Casimir bounds for Mn₁₂ as a 12-site fragment of the simple cubic lattice

Sites 1, 2, 4, 7, 10, 11 are Mn³⁺ (s = 2); sites 3, 5, 6, 8, 9, 12 are Mn⁴⁺ (s = 3/2). H = Σ J Sᵢ·Sⱼ over 16 bonds (model values, cm⁻¹):
J = 40 on 4–5, 4–6, 5–7, 6–7, 9–10, 9–11, 10–12, 11–12
J = 30 on 4–9, 7–12
J = 20 on 1–3, 2–8, 5–10, 6–11
J = −10 on 3–5, 6–8
Bound E₀, the lowest of its 6.4×10⁷ energies, by splitting H into solvable pieces.

Bounds, including those in the coupled state's steps, are rounded outwards (lower ones down, upper ones up). Gaps, the slack and its shares come from the printed numbers.

If H is a sum of pieces, E₀ is at least the sum of their lowest eigenvalues. S(A) sums the spins on the sites A, so S(A)² = Σ s(s+1) + 2Σ Sᵢ·Sⱼ. Two such spins of sizes a and b, coupled to c (written a ⊗ b → c), have S(A)·S(B) = [c(c+1) − a(a+1) − b(b+1)]/2. Images are under the 4 symmetries generated by (1 2)(3 8)(5 6)(10 11) and (4 7)(9 12).

Minimizing each bond, E₀ ≥ −4×20×(3/2)×(2 + 1) − 2×10×(3/2)×(3/2) − 8×40×(3/2)×(2 + 1) − 2×30×(3/2)×(2 + 1) = −2115. That would need S₅·S(4,7,10) = −3×4.5 = −13.5, below its minimum −10.5.

A star is a site with some of its neighbours. A linear program shares the couplings among stars:
  20 S₅·S(4,7,10) ≥ −20×(3/2)×(6 + 1) = −210; likewise S₆·S(4,7,11)
  30 S₉·S(4,10,11) ≥ −30×(3/2)×(6 + 1) = −315; likewise S₁₂·S(7,10,11)
  20 S₅·S(4,7) ≥ −20×(3/2)×(4 + 1) = −150; likewise S₆·S(4,7)
  10 S₉·S(10,11) ≥ −10×(3/2)×(4 + 1) = −75; likewise S₁₂·S(10,11)
  20 S₁·S₃ ≥ −20×(3/2)×(2 + 1) = −90; likewise S₂·S₈
  −10 S₃·S₅ ≥ −10×(3/2)×(3/2) = −22.5; likewise S₆·S₈
Pairs in several pieces get their full J: 2×20 = 40 on 4–5; 30 + 10 = 40 on 9–10 (and pairs equivalent by symmetry). So E₀ ≥ −2×210 − 2×315 − 2×150 − 2×75 − 2×90 − 2×22.5 = −1725. Bicliques such as S(4,7)·S(5,6) gain nothing.

Any state's mean energy bounds E₀ from above. A collinear state with 3, 5, 6, 8, 9, 12 down satisfies every bond and gives −8×120 − 2×90 − 4×60 − 2×22.5 = −1425. In a coupled state Sᵢ acts as gᵢS(A) (projection theorem), with g = 1 at first. Joining A to B adds the energy K times the product S(A)·S(B), where K = Σ J gᵢgⱼ over the bonds between them:
  Align S(4,10,11) to 6: g = 1/3.
  Align S(5,6,12) to 9/2: g = 1/3.
  S₂ with S₈, 2 ⊗ 3/2 → 1/2: product (0.75 − 6 − 3.75)/2 = −4.5, K = 20, energy −90; g scales by (6 − 4.5)/0.75 = 2 and −1.
  S(4,10,11) with S₉, 6 ⊗ 3/2 → 9/2: product (24.75 − 42 − 3.75)/2 = −10.5, K = 30×(1/3) + 2×40×(1/3) = 110/3, energy −385; g scales by (42 − 10.5)/24.75 = 14/11 and −3/11.
  S₁ with S₃, 2 ⊗ 3/2 → 1/2: product (0.75 − 6 − 3.75)/2 = −4.5, K = 20, energy −90; g scales by (6 − 4.5)/0.75 = 2 and −1.
  S(4,9,10,11) with S₇, 9/2 ⊗ 2 → 13/2: product (48.75 − 24.75 − 6)/2 = 9, K = 0, energy 0; g scales by (24.75 + 9)/48.75 = 9/13 and 4/13.
  S(4,7,9,10,11) with S(5,6,12), 13/2 ⊗ 9/2 → 2: product (6 − 48.75 − 24.75)/2 = −33.75, K = 4×40×(42/143)×(1/3) + 2×40×(4/13)×(1/3) + 30×(4/13)×(1/3) + 2×20×(42/143)×(1/3) = 13240/429, energy < −1041.6; g scales by (48.75 − 33.75)/6 = 5/2 and −3/2.
  S(1,3) with S(2,8), 1/2 ⊗ 1/2 → 1: product (2 − 0.75 − 0.75)/2 = 0.25, K = 0, energy 0; g scales by 1/2 and 1/2.
  S(1,2,3,8) with S(4,5,6,7,9,10,11,12), 1 ⊗ 2 → 3: product (12 − 2 − 6)/2 = 2, K = −2×10×(−1/2)×(−1/2) = −5, energy −10.
So E₀ ≤ −2×90 − 385 − 1041.6 − 10 = −1616.6, with S = 3.

method | certified E₀ | relative gap to −1658.7
16 bonds | ≥ −2115.0 | 28%
+ 48 stars | ≥ −1725.0 | 4.0%
+ 6 bicliques | ≥ −1725.0 | 4.0%
+ mixtures of S(A)², S(B)², S(A)·S(B) on pairs, ≤ 6 connected sites, stars or bicliques (0.2 s) | ≥ −1725.0 | 4.0%
SDP, ⟨O†O⟩ ≥ 0 for O linear in the spins (28 moments, <0.1 s) | ≥ −2257.0 | 36%
SDP, O quadratic (735 moments, 0.5 s) | ≥ −1661.7 | 0.18%
collinear | ≤ −1425.0 | 14%
coupled | ≤ −1616.6 | 2.5%
matrix-product state (80 multiplets kept, S = 3, 2 s) | ≤ −1658.7 | 0

Uncertified ⟨Sᵢ·Sⱼ⟩, averaged over images, in the matrix-product state (coupled state in brackets): −4.35 (−4.50) on 1–3, 1.44 (0.50) on 3–5, −3.56 (−3.38) on 4–5, −3.23 (−3.48) on 4–9, −3.14 (−3.30) on 5–10, −3.55 (−3.40) on 9–10. The last split's slack, −1658.7 + 1725 = 66.3, divides among its pieces by how far their means in that state (from unrounded correlations) exceed their minima:
piece | mean | minimum | share with images
−10 S₃·S₅ | −14.4 | −22.5 | 24%
20 S₅·S(4,7) | −142.3 | −150 | 23%
30 S₉·S(4,10,11) | −309.7 | −315 | 16%
20 S₅·S(4,7,10) | −205.1 | −210 | 15%
10 S₉·S(10,11) | −70.9 | −75 | 12%
20 S₁·S₃ | −87.0 | −90 | 9%
Rounding makes the shares total 99%.